Band bottom of a body-centred cubic array of quantum dots with space group Im3̄m

A particle in the infinite continuum has H = −∇²/(4π²) + V. The cell is spanned by perpendicular vectors of length 1, with the extra translation (1/2, 1/2, 1/2). With centres in fractional coordinates, V = −1.5 in a ball of radius 0.37 centred at (0, 0, 0); and V = 0 elsewhere. Bound its least energy E₀.

Bounds are rounded outwards (lower ones down, upper ones up), and each term in a sum's upper bound is rounded up. Percentage widths come from the printed numbers.

The balls fill f = 2×(4π/3)×0.37³ ≈ 0.4243496 of the cell. So ⟨V⟩ ≈ −0.63652, its variance is σ² ≈ 0.5496, and −1.5 ≤ E₀ ≤ −0.636. Wave vectors are listed in the reciprocal basis, so exp(2πi G·r) is periodic for integers G = (h, j, l) with h + j + l even, and |G|² = h² + j² + l². The ground state is periodic, and every wave but the constant has kinetic energy t = |G|² ≥ 2. Temple's bound is ⟨V⟩ − σ²/(2 − 1.5 − ⟨V⟩) ≥ −1.121. Capping all those t at 2 lowers H to 2 + V minus 2 times the projector on the constant. So E is a lower bound if 2 + V − E is positive, with harmonic mean at least 2. At E = −0.906 that mean is 1/(0.4243496/1.406 + 0.5756504/2.906) ≈ 2.0004.

The Fourier coefficients are V(G) = V f F S, where F = 3(sin x − x cos x)/x³ at x = 2π|G| × radius, and S is the mean of exp(−2πi G·r) over the centres. Let w sum |V(G)|² over a set of equivalent G, so that by Parseval the w total σ². Off the constant, H ≥ t − 1.5, so by the Schur complement any E below 0.5 with Σ w/(t − 1.5 − E) ≤ ⟨V⟩ − E is a lower bound. Try E = −0.901, with F and w calculated from unrounded values:

G | count | t | x | F | S | w | w/(t − 0.599) ≤
(1, 1, 0) | 12 | 2 | 3.29 | 0.262 | 1 | 0.3345 | 0.2388
(2, 0, 0) | 6 | 4 | 4.65 | −0.021 | 1 | 0.00108 | 0.0004
(2, 1, 1) | 24 | 6 | 5.69 | −0.086 | 1 | 0.07186 | 0.0134
(2, 2, 0) | 12 | 8 | 6.58 | −0.063 | 1 | 0.0195 | 0.0027
(3, 1, 0) | 24 | 10 | 7.35 | −0.020 | 1 | 0.00393 | 0.0005
(2, 2, 2) | 8 | 12 | 8.05 | 0.015 | 1 | 0.000709 | 0.0001
(3, 2, 1) | 48 | 14 | 8.70 | 0.033 | 1 | 0.0208 | 0.0016
(4, 0, 0) | 6 | 16 | 9.30 | 0.035 | 1 | 0.00296 | 0.0002

The remaining 0.0943, or 17% of σ², has t ≥ 18 and adds at most 0.0055. The total, 0.2632, is under ⟨V⟩ − E ≥ 0.2644, so E₀ ≥ −0.901, which beats −0.906.

In real space, cut out a ball of radius 0.433 around each dot, with a free (Neumann) wall, which can only lower the energy. These don't overlap, and H ≥ 0 between them. At E = −1.026 the radial solution sin(qr)/r has q ≈ 4.3258, no node, and u′/u ≈ −2.831 at r = 0.37. The outer solution, with decay rate 6.364 and no slope at the wall, has the lower value −2.835 there. Joined, they make a positive u with Hu ≥ Eu, so E₀ ≥ −1.026, which is no better than −0.901.

Now keep all waves below t = Λ, and write [g] for a function's matrix in them. Schur's bound subtracts ([V²] − [V]²)/(Λ − 1.5 − E) from [V]. Capping the kinetic energy at Λ replaces [V] by [1/(Λ + V − E)]⁻¹ − Λ + E, since a positive g is at least [1/g]⁻¹. Either way, E is a lower bound if t plus that matrix has no eigenvalue below E.

waves | Λ | Ritz (upper) | Schur | capped | width/(⟨V⟩ − E₀) | time
1 | 2 | −0.63 | −1.01 | −0.91 | 142% | 3 ms
13 | 4 | −0.821 | −0.870 | −0.863 | 21% | 3 ms
55 | 10 | −0.830 | −0.842 | −0.842 | 6.1% | 6 ms
141 | 18 | −0.8326 | −0.8374 | −0.8372 | 2.3% | 19 ms
381 | 34 | −0.8338 | −0.8355 | −0.8355 | 0.86% | 0.2 s
959 | 62 | −0.83408 | −0.83481 | −0.83480 | 0.36% | 1.7 s

So −0.83480 ≤ E₀ ≤ −0.83408. The table's percentages take ⟨V⟩ − E₀ as 0.19756. From 141 waves on, the width falls about as Λ^−1.5. The Ritz state has kinetic energy 0.19, and 68% of its weight in the balls, which fill 42%.

Second-order perturbation theory has Σw/t ≈ 0.1673 + 0.0003 + 0.0120 + 0.0024 + 0.0004 + 0.0001 + 0.0015 + 0.0002, plus at most 0.0053. Its energy, in [−0.827, −0.820], is provably too high.

At other strengths:

V scaled by | ⟨V⟩ | capped, one wave | E₀ from 381 waves
−1 | 0.637 | 0.412 | [0.4798, 0.4817]
0.25 | −0.159 | −0.177 | [−0.1712, −0.1710]
1 | −0.637 | −0.906 | [−0.8355, −0.8338]
4 | −2.546 | −5.016 | [−4.7470, −4.7370]